Charge transfer with four strictly correlated electrons on 11 sites of a square lattice

A finite lattice model has four electrons, at most one per site. The sites are A (0,0), B (0,1), C (3,0), D (4,0), E (5,0), F (6,0), G (4,1), H (5,1), J (6,1), K (4,2), L (5,2):

  A     C D E F
  B       G H J
          K L

The gate-screened pair energy 120(1/r − 1/√(r² + 9)) is rounded to w = 82, 49, 27, 22, 13, 12, 10, 6, 6, 5, 3, 3, 3, 2, 2 at squared distances r² = 1, 2, 4, 5, 8, 9, 10, 16, 17, 20, 25, 26, 29, 36, 37. For 0 ≤ x ≤ 0.55 the mean occupations are ρ = A 0.45, B 0.55 − x, C 0.45, D 0.3, E 0.5, F 0.3, G 0.35, H 0.55, J x, K 0.4, L 0.15. A plan is a mixture of configurations (lists of occupied sites) with these means, and V(x) is the least mean repulsion of any plan.

The pair energies are
   B  C  D  E  F  G  H  J  K  L
A 82 12  6  3  2  6  3  2  5  3
B    10  6  3  2  6  3  2  6  3
C       82 27 12 49 22 10 22 13
D          82 27 82 49 22 27 22
E             82 49 82 49 22 27
F                22 49 82 13 22
G                   82 27 82 49
H                      82 49 82
J                         22 49
K                            82

Lower bounds. For a potential u on the sites, let c be the least of repulsion minus summed u over the 330 configurations. Averaging over a plan gives V(x) ≥ c + Σ u_i ρ_i(x), a line of slope u_J − u_B. Each u below is optimal at the stated x, and a configuration that attains c is in brackets.
1. At x = 0, u = (0, 0, 57, 95, 115, 66, 123, 126, 49, 69, 50) has c = 136 − 287 = −151 (ADFH) and Σuρ = 278.9 + 49x, so V ≥ 127.9 + 49x.
2. At x = 0.55, u = (0, 0, 75, 122, 132, 75, 140, 178, 103, 78, 104) has c = 136 − 375 = −239 (ADFH) and Σuρ = 352.55 + 103x, so V ≥ 113.55 + 103x.
3. Lines 1 and 2 cross at x ≈ 0.27, where u = (0, 0, 75, 114, 117, 67, 129, 132, 67, 70, 68) has c = 136 − 313 = −177 (ADFH) and Σuρ = 302.5 + 67x, so V ≥ 125.5 + 67x.
4. Lines 1 and 3 cross at x ≈ 0.13, where u = (0, 0, 69, 107, 115, 66, 123, 126, 61, 69, 62) has c = 136 − 299 = −163 (ADFH) and Σuρ = 289.7 + 61x, so V ≥ 126.7 + 61x.
5. Lines 2 and 3 cross at x ≈ 0.33, where u = (0, 0, 75, 114, 117, 67, 129, 157, 92, 70, 93) has c = 136 − 338 = −202 (ADFH) and Σuρ = 320 + 92x, so V ≥ 118 + 92x.
6. Lines 2 and 5 cross at x ≈ 0.40, where u = (0, 0, 75, 121, 131, 74, 139, 177, 102, 77, 103) has c = 136 − 372 = −236 (ADFH) and Σuρ = 350 + 102x, so V ≥ 114 + 102x.

Upper bounds. At both ends, and wherever the highest line changes, a plan attains it:
x = 0: 0.2 ADHK + 0.2 BCEK + 0.15 AEGL + 0.1 ADFH + 0.1 BCEG + 0.1 BCFH + 0.1 BFGH + 0.05 BCEH costs 0.2·139 + 0.2·90 + 0.15·137 + 0.1·136 + 0.1·144 + 0.1·98 + 0.1·164 + 0.05·147 = 127.9.
Lines 1 and 4, x = 1.2/12 = 0.1: 0.2 ADHK + 0.15 AEGL + 0.1 AEGJ + 0.1 BCEG + 0.1 BCEK + 0.1 BCFH + 0.1 BDFH + 0.1 CFHK + 0.05 BCEH costs 0.2·139 + 0.15·137 + 0.1·136 + 0.1·144 + 0.1·90 + 0.1·98 + 0.1·136 + 0.1·167 + 0.05·147 = 132.8.
Lines 4 and 3, x = 1.2/6 = 0.2: 0.2 ADHK + 0.2 AEGJ + 0.2 CFHK + 0.1 BCEG + 0.1 BCEL + 0.1 BDFH + 0.05 AEGL + 0.05 BCEH costs 0.2·139 + 0.2·136 + 0.2·167 + 0.1·144 + 0.1·83 + 0.1·136 + 0.05·137 + 0.05·147 = 138.9.
Lines 3 and 5, x = 7.5/25 = 0.3: 0.2 ADHK + 0.2 AEGJ + 0.2 CFHK + 0.1 BCEL + 0.1 BDFH + 0.1 CEGJ + 0.05 AEGL + 0.05 BCEH costs 0.2·139 + 0.2·136 + 0.2·167 + 0.1·83 + 0.1·136 + 0.1·211 + 0.05·137 + 0.05·147 = 145.6.
Lines 5 and 6, x = 4/10 = 0.4: 0.2 ADHK + 0.2 AEGJ + 0.2 CFHK + 0.1 BDFH + 0.1 CEGJ + 0.1 CEJL + 0.05 AEGL + 0.05 BCEH costs 0.2·139 + 0.2·136 + 0.2·167 + 0.1·136 + 0.1·211 + 0.1·175 + 0.05·137 + 0.05·147 = 154.8.
Lines 6 and 2, x = 0.45: 0.25 AEGJ + 0.2 CFHK + 0.15 ADHK + 0.1 CEGJ + 0.1 CEJL + 0.05 ADFH + 0.05 BDFH + 0.05 BDHL + 0.05 CEHK costs 0.25·136 + 0.2·167 + 0.15·139 + 0.1·211 + 0.1·175 + 0.05·136 + 0.05·136 + 0.05·165 + 0.05·224 = 159.9.
x = 0.55: 0.2 AEGJ + 0.2 CFHK + 0.15 ADHJ + 0.1 CEGJ + 0.1 CEJL + 0.1 DFHK + 0.05 ADHK + 0.05 AEGL + 0.05 CEHK costs 0.2·136 + 0.2·167 + 0.15·164 + 0.1·211 + 0.1·175 + 0.1·214 + 0.05·139 + 0.05·137 + 0.05·224 = 170.2.
Mixing neighbouring plans attains it in between, so V is exact throughout. Its greatest sag below its end-to-end chord is 5.37, and relative to that the largest gap was 44% with 2 lines, 15% with 3 or 4 and 0.85% with 5.

At a kink two potentials are optimal, so their difference stops a combination of counts n from fluctuating:
x | slope | in every optimal plan
0.1 | 49 → 61 | n(CDJL) = 1
0.2 | 61 → 67 | n(D) − 4n(E) − 5n(FK) − 6n(AB) = −10, and also n(ABEFK) = 2
0.3 | 67 → 92 | n(HJL) = 1
0.4 | 92 → 102 | 20n(H) + 14n(E) + 10n(GJL) + 7n(DFK) = 34
0.45 | 102 → 103 | n(ABC) = 1
For any bias b between 67 and 92, V(x) − bx is least at x = 0.3.